Boundary terms in a cluster bound for the Hubbard model on a chain with triangles, four-rings and four sites per cell at n = 1/4

Spin-½ electrons move on an infinite one-dimensional lattice with sites A, B, C and D in each cell. Each cell's bonds, with the far end's cell offset in brackets, are of five types:
  α: A–C
  β: B–C, C–D
  γ: B–D
  δ: A–A(1)
  ζ: A–D(1), B–A(1)
Coordination numbers are 5 for A, and 3 for B, C and D.

  H = −Σ_bonds t T_ij + Σ_sites U d_i,

with T_ij = Σ_σ (c†_iσ c_jσ + h.c.), n_i = n_i↑ + n_i↓ and d_i = n_i↑ n_i↓. Here t = 1 and U = 4. There are n = 1/4 electrons per site, or 1 per cell, and e is the ground-state energy per site.

Take the cluster A0 B0 C0 D0 A1, with sites numbered 1 to 5 in that order. Sites are named by position, so B1 is site B of cell 1. Which equalities between the means of equivalent operators raise its lower bound on e most, starting from equal weights?

Bounds are rounded outwards (lower ones down, upper ones up). Gaps and percentages come from the printed numbers.

Averaging a ground state over the lattice's symmetries keeps its energy and gives equivalent terms equal means. The equivalent sites are B ~ D. So if a cluster operator h has the same total coefficient, for each type of term, as one cell of H − μ Σ n_i, then 4e − μ = ⟨h⟩, which is at least the lowest level λ of h over all sectors of particle number and Sᶻ. Each bound has its own best μ, and a cluster's means refer to a mixture of the lowest states of h with the right density. The cluster has the bonds α 13, β 23 34, γ 24, δ 15, ζ 25. Equal weights give
  h = −(T_13 + T_15 + T_23 + T_24 + T_34) − 2 T_25 + 2(d_1 + d_5) + 4(d_2 + d_3 + d_4) − μ[0.5(n_1 + n_5) + (n_2 + n_3 + n_4)],
and e ≥ −0.9432 at μ ≈ −3.24. The largest sector has 100 states. Some of the means that should agree are (uncertified)
  d_1 0.013, d_5 0.046;
  T_23 0.436, T_34 0.212;
  n_1 0.325, n_5 0.576;
  n_2 0.322, n_4 0.074.

Upper bounds come from trial states. Uncorrelated sites, filled at random so as to minimize just the on-site terms, have energy 0. A Hartree–Fock state in a doubled cell (local spins up to 0.06, hardly any net spin) gives e ≤ −0.7202. Matrix-product states of bond dimension 16, 40 and 100 give e ≤ −0.7376, −0.7421 and −0.7429. A gap is the distance from a lower bound to −0.7429, relative to the energy 0.7429 gained over the uncorrelated sites.

If operators F and G are equivalent in the lattice, a multiple of F − G may be added to h, and the best one forces ⟨F⟩ = ⟨G⟩. We write X_ij = Σ_σ (c†_iσ c_jσ + h.c.) n_i,−σ, Y_ij = Σ_σ (c†_iσ c_jσ + h.c.)(n_i,−σ − n_j,−σ)² and R_kij = c†_k↑ c†_k↓ (c_i↓ c_j↑ + c_j↓ c_i↑) + h.c. For the five types of operator whose means disagree most, among simple ones on up to three orbitals, imposing just the most violated relation gives
  T_12 − T_14, with mean 0.323: e ≥ −0.8948;
  n_5 − n_1, with mean 0.251: e ≥ −0.9282;
  n_2 − n_4, with mean 0.248: e ≥ −0.8925;
  T_23 − T_34, with mean 0.224: e ≥ −0.8968;
  Y_12 − Y_14, with mean 0.107: e ≥ −0.9230.
Each step below makes such trials and keeps the best, reoptimizing all coefficients. An arrow is a translation, and ~ another symmetry.
step | F | G | their sites | ⟨F⟩, ⟨G⟩ before | both after | lower bound | its rise as a share of the starting gap
1 | n_2 | n_4 | B0 ~ D0 | 0.322, 0.074 | 0.201 | −0.8925 | 25%
2 | n_5 | n_1 | A1 → A0 | 0.508, 0.336 | 0.428 | −0.8854 | 3.5%
3 | R_214 | R_412 | B0 A0 D0 ~ D0 A0 B0 | 0.039, 0.026 | 0.034 | −0.8849 | 0.2%
4 | n_2 T_13 | n_4 T_13 | B0 A0 C0 ~ D0 A0 C0 | 0.054, 0.050 | 0.053 | −0.8848 | 0.05%
5 | X_51 | X_15 | A1 A0 ~ A0 A1 | 0.122, 0.116 | 0.119 | −0.8848 | 0%

Steps 3, 4 and 5 bring in operators that h did not contain. Rounded to three decimals, the final certificate, at μ = −3.121, adds to h
  1.38(n_2 − n_4) + 0.309(n_5 − n_1) + 0.325(R_214 − R_412) + 0.134(n_2 T_13 − n_4 T_13) + 0.059(X_51 − X_15).
With 0, 1, 2, … electrons the lowest levels are about 0.00, −0.418, −0.418, 1.10, 3.57, 6.65, 10.07, 15.93, 23.00, 31.23, 40.97. The proved minimum gives e ≥ [−0.4181 − 3.121]/4 ≥ −0.8848.

Optimizing the weights of H's terms imposes 5 relations and gives −0.8847. Whole families, with S_i the spin at i, P_ij = c†_i↑ c†_i↓ c_j↓ c_j↑ + h.c. and S_ij = ½ c†_i σ c_j + h.c. (σ being the Pauli matrices), add to that:
family | more relations | lower bound | share of that gap closed
+ the families on up to two orbitals together | 23 | −0.8846 | 0.1%
+ the families on up to three orbitals together | 54 | −0.8846 | 0.1%
The families T_ij, n_i n_j, S_i·S_j, X_ij, Y_ij, n_k T_ij, S_k·S_ij, R_kij, P_ij, n_i d_j, d_i d_j, d_k T_ij, n_k n_i n_j, n_k S_i·S_j and d_k S_i·S_j, with 54 relations in all, gain next to nothing alone and have no row. The last row took <0.1 s from a warm start, and the five chosen relations reach 99.7% of its gain over their starting point.

The gap 0.1417 of the best bound splits among the terms of H by the difference of their uncertified means:
term | coefficient per site | mean in the bound | in the best trial state | part of the gap
d_i on A | 1 | 0.021 | 0.014 | −0.007
T_ij on α bonds | −0.25 | 0.561 | 0.535 | 0.007
T_ij on β bonds | −0.5 | 0.377 | 0.426 | −0.025
T_ij on δ bonds | −0.25 | 0.836 | 0.497 | 0.085
T_ij on ζ bonds | −0.5 | 0.567 | 0.409 | 0.079
Three smaller terms, not listed, make up 0.003.

Result: −0.8846 ≤ e ≤ −0.7429, a gap of 19%. The lower bound comes from adding the families on up to two orbitals together, by a separate certificate that is not shown. The best mean-field energy found, −0.7202, is too high by 0.0227 to 0.1644.